Is BO₂⁻ linear or bent?

Let ρ be the departure of the O–B–O angle of BO₂⁻ from 180°, in radians, and model the bend as motion in a whole plane with radius ρ. In cm⁻¹,

H = −5.07∇² + V, V = 16850ρ² + 1470ρ⁴.

V was fitted to CCSD(T)/def2-TZVPPD energies along a relaxed scan to ρ = 0.8 (rms error 2 cm⁻¹), and K = 5.07 comes from the mass-weighted length of that path's inner part; the rounded numbers define H. Its levels E(n, ℓ) have n radial nodes and angular momentum ℓ. Bound γ = 1 − 4[E(0,1) − E(0,0)]/[E(1,0) − E(0,0)], which is −1 for a harmonic linear molecule and +1 for a rigidly bent one. All claims are about this model, not about experiment.

Bounds, including derived ones, are rounded outwards (lower ones down, upper ones up). Slacks come from the printed numbers.

V is lowest at 180°, with harmonic quantum 2√(5.07·16850) = 584.6. Put t = ρ². The uncertainty relation in sector ℓ is ⟨−∇²⟩⟨t⟩ ≥ (ℓ + 1)², so a line under V(t) gives a bound. V exceeds its tangent at t = b by 1470(t − b)². For ℓ = 0, b = 0.02 gives −0.588 + 2√(5.07·16908.8), so E(0,0) ≥ 584.99. For ℓ = 1, b = 0.03 gives −1.323 + 4√(5.07·16938.2), so E(0,1) ≥ 1170.86. For ℓ = 2, b = 0.05 gives −3.68 + 6√(5.07·16997), so E(0,2) ≥ 1757.6.

From above, the radial function ρ^p exp(−kt) has ⟨tʲ⟩ = (p + 1)…(p + j)/(2k)ʲ and kinetic energy 2Kk(1 + ℓ²/p), or 2Kk at ℓ = 0. For ℓ = 0, p = 0 and k = 28.9 give kinetic energy 293.04600 and ⟨V⟩ = 291.52249 + 0.88002, so E(0,0) ≤ 585.4486. For ℓ = 1, p = 1 and k = 29 give kinetic energy 588.12000 and ⟨V⟩ = 581.03448 + 2.62188, so E(0,1) ≤ 1171.7764. For ℓ = 2, p = 2 and k = 29 give kinetic energy 882.18000 and ⟨V⟩ = 871.55172 + 5.24376, so E(0,2) ≤ 1758.9755.

Barta's bound, the least local energy Hψ/ψ of a nodeless radial function, can follow the shape of V. The function exp(−30.0663t)(1 + 1.09t)^1.1 has local energy

(585.429 + 1279.49t + 555.777t² + 1442.93t³ + 1746.51t⁴)/(1 + 1.09t)²,

which dips to 585.4288 at t = 0 and 585.4309 at t = 0.044. The table gives its minimum, checked by Sturm's theorem, and each bound's slack, which is its distance to the opposite bound in the last row of the final table, relative to the zero-point energy 585.4.

ℓ | Barta's function | bound | slack | slack of the tangent | slack from above
0 | exp(−30.0663t)(1 + 1.09t)^1.1 | 585.428 | 0.0034% | 0.078% | 8.0×10⁻⁵%
1 | ρ exp(−30.4734t)(1 + 0.834t)^1.9 | 1171.727 | 0.0080% | 0.16% | 0.00043%
2 | ρ² exp(−31.6829t)(1 + 0.462t)^6 | 1758.933 | 0.0069% | 0.23% | 0.00034%

E(1,0) has a node, so Barta's bound does not reach it. Write V = −8.04972 + 17067.56ρ² + 1470(ρ² − 0.074)², and replace the square of R = ρ² − 0.074 by RPR ≤ R², where P projects on N states of the oscillator in front, as Bazley and Fox do. That lowers every level and leaves a finite matrix. With Ritz values from above, in N + 1 states:

N | E(0,0) | E(0,1) | E(0,2) | E(1,0) | γ | time
1 | [585.01, 585.45] | [1170.90, 1171.78] | [1757.6, 1759.0] | [1757.3, 1759.9] | [−1.0029, −0.9932] | 10 ms
2 | [585.44812, 585.44814] | [1171.7739, 1171.7740] | [1758.9735, 1758.9736] | [1758.1, 1759.9] | [−1.0000, −0.9969] | 10 ms
3 | [585.44813, 585.44814] | [1171.7739, 1171.7740] | [1758.9735, 1758.9736] | [1759.8492, 1759.8493] | [−0.997021, −0.997020] | 10 ms

So in this model BO₂⁻ is close to the linear limit. E(1,0) − E(0,2), which is zero for an oscillator, lies in [0.87560, 0.87580]; first order in 1470ρ⁴ gives 2·1470·5.07/16850 = 0.885.

Gaps and ratios use the printed bounds unless stated. Intermediate decimals and uncertified values are each rounded from full precision. The verdict uses the row N = 3.